Is the CCSD density matrix that of any state? FPS with P–S at 2.8 Å, (6e, 6o)

The model geometry is Cs, with these bond lengths in Å: P–F 1.62; P–S 1.90. Angle: S–P–F 109°. From there P–S is set to 2.8 Å, the pieces moving rigidly. H is the Coulomb Hamiltonian of 6 electrons in the 6 natural orbitals of a ¹A′ CASSCF/cc-pVDZ solution, with 17 inner orbitals (14 a′, 3 a″) kept full. This finite model is defined by its integrals in double precision, and its lower bounds say nothing about the continuum.

Orbitals (Cs labels; main atomic weights):
1 (a′): σ(P–F); F 2p 73%, P 3p 20%
2 (a′): σ(P–S); S 3p 57%, P 3p 42%
3 (a″): π(P–S); S 3p 53%, P 3p 45%
4 (a″): π*(P–S); P 3p 51%, S 3p 47%
5 (a′): σ*(P–S); P 3p 52%, S 3p 42%
6 (a′): σ*(P–F); P 3p 50%, F 2p 14%, non-valence 26%

The determinant Φ with occupations |222000⟩ lies at −837.5365 hartree. E is H's lowest singlet eigenvalue, in millihartree (mEh) from there, and −E will be called the correlation energy. Which positivity conditions do the CCSD moments break, and does that take the CCSD energy below E?

Energy bounds are rounded outwards (lower ones down, upper ones up), and the Hartree–Fock, MP2, CCSD and CCSD(T) energies towards E. The bounds' gaps, and the percentages that follow, come from the printed numbers.

⟨H⟩ is linear in the one- and two-electron density matrices (the moments), so its minimum under conditions that every state obeys is a lower bound, here certified in interval arithmetic. The minimizing moments are called the optimum. With annihilators a, occupations n = a†a and their total N, ⟨B†B⟩ ≥ 0 for any linear combination B of monomials aa (D), a†a† (Q) or a†a (G). For aaa (T1) or a†aa (T2), the three-electron terms cancel in ⟨B†B + BB†⟩ ≥ 0. The moments are spin-invariant, and obey the sum rules ⟨X(N − 6)⟩ = ⟨XS_z⟩ = 0 for X = 1 or a†a.

Full CI (95 ¹A′ functions) gives a state Ψ with the leading weights |222000⟩ 0.633, |220200⟩ 0.219, |211110⟩ 0.056, |202020⟩ 0.047, |200220⟩ 0.033, |022002⟩ 0.0060. Ψ proves E ≤ −166.069 and is numerically exact, so a lower bound's gap to that is its own slack. MP2, CCSD (iterated from the CISD amplitudes) and CCSD(T) are floating-point values for the same H, on the restricted Hartree–Fock solution that Φ relaxes to. Its HOMO–LUMO gap is 0.28 hartree. In mEh from Φ, it lies at −21.511, MP2 at −56.464, CCSD at −152.466 and CCSD(T) at −227.722.

The CCSD moments are symmetrized matrix elements between its left (Λ) and right states. They obey the sum rules and give its energy, but since the two states differ, squares need not be positive. Like the optima, they are uncertified. In this selection, n with no arrow counts both spins, and S is an orbital's spin.
rounded mean of | Ψ | CCSD | DQG+T1+T2 | DQG
n₁ | 1.981 | 1.981 | 1.980 | 1.980
n₂ | 1.780 | 1.815 | 1.773 | 1.784
n₃ | 1.431 | 1.728 | 1.453 | 1.503
n₄ | 0.569 | 0.273 | 0.547 | 0.496
n₅ | 0.220 | 0.184 | 0.227 | 0.217
n₆ | 0.019 | 0.019 | 0.019 | 0.020
a†₄↑a†₄↓a₃↓a₃↑ | −0.416 | −0.297 | −0.408 | −0.413
a†₅↑a†₅↓a₂↓a₂↑ | −0.260 | −0.213 | −0.261 | −0.274
a†₆↑a†₆↓a₁↓a₁↑ | −0.096 | −0.096 | −0.096 | −0.097
S₂·S₃ | −0.042 | −0.092 | −0.044 | −0.027
S₂·S₄ | −0.004 | 0.022 | −0.005 | 0.014

An eigenvalue is the least value of a condition's mean square over B with coefficients of norm 1. For the CCSD moments:
condition | eigenvalue | its operator B
D | −0.024 | 0.73 a₅↑a₄↑ + 0.50 a₄↑a₂↑ − 0.46 a₅↑a₃↑ + …
Q | −0.024 | 0.51 a†₂↑a†₃↓ + 0.51 a†₂↓a†₃↑ − 0.36 a†₃↑a†₅↓ − 0.36 a†₃↓a†₅↑ + 0.33 a†₂↑a†₄↓ + …
G | −0.083 | 0.49 a†₃↑a₄↑ + 0.49 a†₃↓a₄↓ + 0.46 a†₂↑a₅↑ + 0.46 a†₂↓a₅↓ − 0.14 n₄↑ + …
T1 | −0.071 | 0.57 a₅↑a₄↑a₃↓ − 0.46 a₄↓a₄↑a₂↑ − 0.40 a₅↑a₄↓a₃↑ + 0.35 a₄↓a₃↑a₂↑ − 0.20 a₄↑a₃↑a₂↓ + …
T2 | −0.12 | 0.43 a†₃↓a₄↓a₃↑ + 0.35 a†₂↓a₅↓a₃↑ − 0.29 n₄↑a₃↑ − 0.26 n₄↓a₄↑ + 0.26 a†₂↑a₅↑a₃↑ + …

CCSD violates D, for example on orbitals 3 [π(P–S)] and 4 [π*(P–S)]. Take B₁ = a₃↓a₃↑ and B₂ = a₄↓a₄↑.
rounded mean of | Ψ | CCSD
B₁†B₁ = n₃↑n₃↓ | 0.687 | 0.824
B₂†B₂ = n₄↑n₄↓ | 0.256 | 0.096
B₁†B₂ = a†₃↑a†₃↓a₄↓a₄↑ | −0.416 | −0.297
In the last column the cross term's size exceeds the Cauchy–Schwarz limit √(0.824×0.096) = 0.281. For B = B₁ + 3B₂, ⟨B†B⟩ = 0.824 + 9×0.096 − 6×0.297 = −0.094, against 0.495 in Ψ.

CCSD violates Q, for example on orbitals 3 [π(P–S)] and 4 [π*(P–S)]. Take B₁ = a†₄↑a†₄↓ and B₂ = a†₃↑a†₃↓.
rounded mean of | Ψ | CCSD
B₁†B₁ = (1−n₄↑)(1−n₄↓) = 1 − n₄↑ − n₄↓ + n₄↑n₄↓ | 0.687 | 0.823
B₂†B₂ = (1−n₃↑)(1−n₃↓) = 1 − n₃↑ − n₃↓ + n₃↑n₃↓ | 0.256 | 0.096
B₁†B₂ = a₄↓a₄↑a†₃↑a†₃↓ = a†₃↑a†₃↓a₄↓a₄↑ | −0.416 | −0.297
In the last column the cross term's size exceeds the Cauchy–Schwarz limit √(0.823×0.096) = 0.281. For B = B₁ + 3B₂, ⟨B†B⟩ = 0.823 + 9×0.096 − 6×0.297 = −0.095, against 0.495 in Ψ.

CCSD violates G, for example on orbitals 2 [σ(P–S)] and 3 [π(P–S)]. Take B₁ = a†₂↑a₂↓ and B₂ = a†₃↑a₃↓.
rounded mean of | Ψ | CCSD
B₁†B₁ = (1−n₂↑)n₂↓ = n₂↓ − n₂↑n₂↓ | 0.029 | 0.047
B₂†B₂ = (1−n₃↑)n₃↓ = n₃↓ − n₃↑n₃↓ | 0.028 | 0.040
B₁†B₂ = a†₂↓a₂↑a†₃↑a₃↓ = a†₂↓a†₃↑a₃↓a₂↑ | −0.028 | −0.061
In the last column the cross term's size exceeds the Cauchy–Schwarz limit √(0.047×0.040) = 0.043. For B = B₁ + B₂, ⟨B†B⟩ = 0.047 + 0.040 − 2×0.061 = −0.035, against 0.001 in Ψ.

CCSD violates T1, for example on orbitals 2 [σ(P–S)], 3 [π(P–S)] and 4 [π*(P–S)]. For B = a₄↓a₃↑a₂↑ (braces are anticommutators), {B†, B} = n₂↑n₃↑n₄↓ + (1−n₂↑)(1−n₃↑)(1−n₄↓) = 1 − n₂↑ − n₃↑ − n₄↓ + n₂↑n₃↑ + n₂↑n₄↓ + n₃↑n₄↓ has the rounded mean 0.000 in Ψ, but −0.021 in CCSD.

CCSD violates T2, for example on orbitals 2 [σ(P–S)], 3 [π(P–S)] and 4 [π*(P–S)]. Take B₁ = a†₃↓a₄↓a₃↑ and B₂ = a†₂↓a₄↓a₂↑.
rounded mean of | Ψ | CCSD
{B₁†, B₁} = n₃↑(1−n₃↓)n₄↓ + (1−n₃↑)n₃↓(1−n₄↓) = n₃↓ − n₃↑n₃↓ + n₃↑n₄↓ − n₃↓n₄↓ | 0.026 | 0.034
{B₂†, B₂} = n₂↑(1−n₂↓)n₄↓ + (1−n₂↑)n₂↓(1−n₄↓) | 0.031 | 0.033
{B₁†, B₂} = [n₄↓ + (1−n₄↓)]a†₂↓a†₃↑a₃↓a₂↑ = a†₂↓a†₃↑a₃↓a₂↑ | −0.028 | −0.061
In the last column the cross term's size exceeds the Cauchy–Schwarz limit √(0.034×0.033) = 0.033. For B = B₁ + B₂, ⟨B†B + BB†⟩ = 0.034 + 0.033 − 2×0.061 = −0.055, against 0.001 in Ψ.

The lower bounds L are:
conditions | L | gap over −E | seconds
DQ | −518.669 | 212% | 0.09
DQG | −171.657 | 3.4% | 0.2
DQG+T1 | −168.325 | 1.4% | 0.3
DQG+T1+T2 | −166.988 | 0.55% | 1.1
Each comes with an identity ⟨H⟩ − L = a sum of squares, which holds for any moments that obey the sum rules. Split by condition, the certificates found give, in mEh:
certificate | moments | D | Q | G | T1 | T2 | rounding | ⟨H⟩ − L
DQ | Ψ | 181.578 | 171.021 | – | – | – | 0.001 | 352.600
DQ | CCSD | 199.540 | 166.663 | – | – | – | 0.000 | 366.203
DQG | Ψ | 0.749 | 1.069 | 3.769 | – | – | 0.001 | 5.588
DQG | CCSD | 1.477 | 1.580 | 16.134 | – | – | 0.000 | 19.191
DQG+T1 | Ψ | 0.701 | 0.215 | 0.980 | 0.358 | – | 0.002 | 2.256
DQG+T1 | CCSD | 1.759 | 2.008 | 11.689 | 0.404 | – | −0.001 | 15.859
DQG+T1+T2 | Ψ | 0.018 | 0.054 | 0.337 | 0.001 | 0.509 | 0.000 | 0.919
DQG+T1+T2 | CCSD | 0.370 | 1.058 | 7.004 | 0.174 | 5.916 | 0.000 | 14.522

CCSD is at least 13.603 mEh above E (about 8.2% of −E), although no state has its moments. DQG already shows that CCSD(T) is below E, and DQG+T1+T2 puts it at least 60.734 mEh below (about 37% of −E). MP2 is at least 109.605 mEh above E (about 66% of −E).